A donor at the edge of a square quantum well

An electron between hard walls at z = 0 and 0.5 has H = ½p² − 1/r, with r measured from z = 0 on the axis, in effective atomic units. In the continuum, enclose E, the second level with L_z = 0, measured from 2π².

Bounds are rounded outwards (lower ones down, upper ones up), with the costs Δ rounded down, and θ and the lowest K up. Percentages come from the printed bounds, and the one after “at most” is rounded up.

With ρ the distance in the plane, 1/r ≤ 1/ρ gives the two-dimensional level n = 3/2, E ≥ −2/9.

Subband n is sin(nπz/0.5). The next six subbands, 2, 3, 4, 5, 6 and 7, cost 3, 8, 15, 24, 35 and 48 times 2π² more than the lowest, or at least Δ = 59.2, 157, 296, 473, 690 and 947. Hydrogen's ground state gives ⟨1/r⟩ ≤ √(2⟨K⟩) for the whole kinetic energy K. The ratio of that bound to K's excess over the threshold falls as K grows. So in the higher subbands it is greatest at their lowest K, about 79, where it's √158/59.2 ≤ θ = 0.22. So 0.78Δ is left after the attraction. Let V(ρ) be the elements of 1/r from the lowest subband, with V₁ the diagonal one. Keeping that subband alone, the planar well of depth V₁ bounds E from above. Completing a square with each higher subband's remaining cost gives the deeper well W = V₁ + ΣV²/(0.78Δ), which bounds it from below. The table shows three of the V. Its W sums five, unrounded, and charges the rest of the variance to the sixth Δ.
ρ | 1/ρ | V₁ | V to 2 | V to 3 | V to 4 | variance of 1/r | W | 0.98/ρ + 0.006
0.02 | 50.0 | 4.80 | 2.2 | 1.2 | 0.86 | 8.1 | 4.92 | 49.0
0.04 | 25.0 | 4.65 | 2.0 | 0.97 | 0.64 | 5.6 | 4.74 | 24.5
0.08 | 12.5 | 4.27 | 1.5 | 0.58 | 0.31 | 2.8 | 4.33 | 12.3
0.2 | 5.00 | 3.21 | 0.67 | 0.088 | 0.038 | 0.46 | 3.22 | 4.91
0.3 | 3.33 | 2.57 | 0.35 | 0.0057 | 0.012 | 0.13 | 2.57 | 3.27
0.7 | 1.43 | 1.34 | 0.053 | −0.0076 | 0.0029 | 0.0028 | 1.34 | 1.41
1 | 1.00 | 0.967 | 0.020 | −0.0035 | 0.0013 | 4.2e-4 | 0.967 | 0.986
3 | 0.333 | 0.332 | 8.2e-4 | −1.7e-4 | 6.4e-5 | 7.1e-7 | 0.332 | 0.333
6 | 0.167 | 0.167 | 1.0e-4 | −2.2e-5 | 8.3e-6 | 1.1e-8 | 0.167 | 0.169
10 | 0.100 | 0.100 | 2.2e-5 | −4.7e-6 | 1.8e-6 | 5.3e-10 | 0.100 | 0.104
The last column is proved to exceed W, so E ≥ −0.006 − 0.98²/(2·1.5²) ≥ −0.220. The mean squared separation along z is 0.25·(1/3 − 0.5/π²) ≈ 0.07067, so far out V₁ ≈ 1/ρ − 0.0353/ρ³.

Fine staircases put V₁'s level between −0.169099 and −0.168906, so E ≤ −0.168906. All the V² add up to the variance of 1/r in the lowest subband, so W's sum can stop after a few terms, with the remainder charged to the next Δ:
terms | next Δ | lower | gap/binding | seconds
0 | 59.2 | −0.169306 | 0.24% | 0.7
1 | 157 | −0.169287 | 0.23% | 0.7
2 | 296 | −0.169285 | 0.22% | 0.7
3 | 473 | −0.169285 | 0.22% | 0.8
5 | 947 | −0.169285 | 0.22% | 0.7
So one subband misses at most 0.23% of the binding energy, which is taken at the upper bound. The staircases' own error is 51% of the last gap.

The one-subband state has ⟨ρ⟩ ≈ 4.55 and ⟨V₁⟩ ≈ 0.310, and ⟨V²⟩/Δ is 0.0081/59.2 ≈ 1.4e-4 for 2, 8.4e-4/157 ≈ 5.4e-6 for 3, 3.0e-4/296 ≈ 1.0e-6 for 4, 1.0e-4/473 ≈ 2.1e-7 for 5 and 5.4e-5/690 ≈ 7.8e-8 for 6 (uncertified).

Scaling the whole geometry, with each E measured from its own subband:
width | θ | lower | upper | gap/binding
0.15 | 0.064 | −0.196715 | −0.196573 | 0.072%
0.3 | 0.13 | −0.182446 | −0.182215 | 0.13%
0.4 | 0.18 | −0.175295 | −0.174995 | 0.17%
0.5 | 0.22 | −0.169285 | −0.168906 | 0.22%
0.6 | 0.26 | −0.164097 | −0.163630 | 0.29%